Consistent marginals for a spin-½ chain with XX, XZ, ZX and ZZ terms

Each site n ∈ ℤ has a spin ½, with Pauli matrices Xₙ, Yₙ, Zₙ, and

H = Σₙ [XₙXₙ₊₁ + 0.25 (XₙZₙ₊₁ + ZₙXₙ₊₁) + 0.5 ZₙZₙ₊₁].

Bound the ground-state energy per site, e, by requiring a cluster's density matrix to look translation invariant.

Gaps and percentages come from the printed, rounded numbers, unless stated otherwise.

On sites 1…4, sharing each term equally among its copies gives

K = (1/3) (X₁X₂ + X₂X₃ + X₃X₄) + (1/12) (X₁Z₂ + X₂Z₃ + X₃Z₄ + Z₁X₂ + Z₂X₃ + Z₃X₄) + (1/6) (Z₁Z₂ + Z₂Z₃ + Z₃Z₄),

whose translates add up to H. The lowest of the 16 levels of K is −1.20043. The lowest is a root of 72λ⁴ − 110λ² + 9. So e ≥ −1.2005 (bounds are verified and rounded outwards). Averaged over translations, the true state has the same reduced density matrix (marginal) on sites 1, 2, 3 and on 2, 3, 4, and minimizing ⟨K⟩ under that condition raises the bound to −1.1727. To see what matters, each row below requires one more operator to have the same mean on all its copies in the cluster. Each was picked for its gain and simplicity, from up to 13 tried at that step.

operator | copies' means in the previous optimal density matrix | e ≥ | part of the full gain so far
ZₙZₙ₊₁ | −0.64, −0.27, −0.64 | −1.1735 | 97%
XₙXₙ₊₁ | −0.857, −0.840, −0.857 | −1.1727 | 100%

The multipliers of these conditions add terms that cancel between translates. Rounded, they give the certificate

K′ = 0.25 X₁X₂ + 0.5 X₂X₃ + 0.25 X₃X₄ + 0.0625 X₁Z₂ + 0.125 X₂Z₃ + 0.0625 X₃Z₄ + 0.0625 Z₁X₂ + 0.125 Z₂X₃ + 0.0625 Z₃X₄ + 0.125 Z₁Z₂ + 0.25 Z₂Z₃ + 0.125 Z₃Z₄.

The lowest of the 16 levels of K′ is −√22/4 ≈ −1.172604. So e ≥ −1.1727.

On sites 1…5, equal shares give −1.1573, and equal marginals on 1…4 and on 2…5 give −1.1455.

operator | copies' means in the previous optimal density matrix | e ≥ | part of the full gain so far | lost if only this row is dropped (from unrounded values)
YₙYₙ₊₁ | −0.34, −0.18, −0.18, −0.34 | −1.1514 | 50% | under 0.1%
XₙXₙ₊₁ | −0.862, −0.842, −0.842, −0.862 | −1.1506 | 57% | 41%
ZₙZₙ₊₁ | −0.352, −0.334, −0.334, −0.352 | −1.1483 | 76% | 2%
XₙZₙ₊₁ | −0.249, −0.243, −0.250, −0.284 | −1.1472 | 86% | 14%
ZₙXₙ₊₁ | −0.275, −0.244, −0.244, −0.267 | −1.1455 | 100% | 14%

Rounded, the multipliers of these conditions give

K″ = 0.1 X₁X₂ + 0.4 X₂X₃ + 0.4 X₃X₄ + 0.1 X₄X₅ + 0.125 X₂Z₃ + 0.125 X₃Z₄ + 0.125 Z₂X₃ + 0.125 Z₃X₄ + 0.1 Z₁Z₂ + 0.15 Z₂Z₃ + 0.15 Z₃Z₄ + 0.1 Z₄Z₅.

The multiplier of YₙYₙ₊₁ rounds to zero. The lowest of the 32 levels of K″ is −(4 + √358)/20 ≈ −1.14604. So e ≥ −1.1461. The last row's −1.1455 uses the multipliers before rounding, in a separate certificate.

Matrix-product states of bond dimension χ give e ≤ −1.1391 (χ = 2) and −1.1394 (χ = 4 to 32). The best product state found has −1.1036, so the correlation energy is about 0.0358. The table's three lower bounds impose no condition, equal means for the terms of H, and equal marginals. The gap from the third to −1.1394 is given relative to the correlation energy.

cluster | states | no condition | terms of H | marginals | gap | time
1, 2 | 4 | −1.5 | −1.5 | −1.5 | 10× | 0.4 s
1, 2, 3 | 8 | −1.1727 | −1.1727 | −1.1727 | 93% | 0.01 s
1…4 | 16 | −1.2005 | −1.1727 | −1.1727 | 93% | 0.02 s
1…5 | 32 | −1.1573 | −1.1455 | −1.1455 | 17% | 0.03 s
1…6 | 64 | −1.163 | −1.1455 | −1.1455 | 17% | 0.1 s
1…7 | 128 | −1.152 | −1.1409 | −1.1409 | 4.2% | 2 s

Hence −1.1409 ≤ e ≤ −1.1394. The lower bound comes from the marginals on sites 1…7, by a separate certificate that is not printed. On sites 1…7, operators outside H add nothing to the digits of −1.1409.

uncertified mean | optimum on 4 spins | on 7 | trial state
XₙXₙ₊₁ | −0.853 | −0.851 | −0.852
XₙZₙ₊₁ | −0.213 | −0.271 | −0.277
ZₙXₙ₊₁ | −0.213 | −0.271 | −0.277
ZₙZₙ₊₁ | −0.426 | −0.308 | −0.298

The optimum has entropy under 0.01 bits on sites 1…4 but 1.00 on 1, 2, 3, a drop that no translation-invariant state can have. On 1…7 the drop is 0.10 bits.

With coefficient g on O = ZₙZₙ₊₁, equal marginals within sites 1…6 and freshly optimized trial states with χ ≤ 16 give:

g | e ≥ | e ≤ | product state | gap | ⟨O⟩ at the optimum | in the trial state
0.25 | −1.08334 | −1.08276 | −1.07569 | 8.2% | −0.167 | −0.158
0.5 | −1.1455 | −1.1394 | −1.1036 | 17% | −0.333 | −0.298
0.75 | −1.251 | −1.232 | −1.155 | 25% | −0.500 | −0.451
1 | −1.394 | −1.365 | −1.250 | 25% | −0.639 | −0.609
1.5 | −1.762 | −1.731 | −1.604 | 24% | −0.812 | −0.825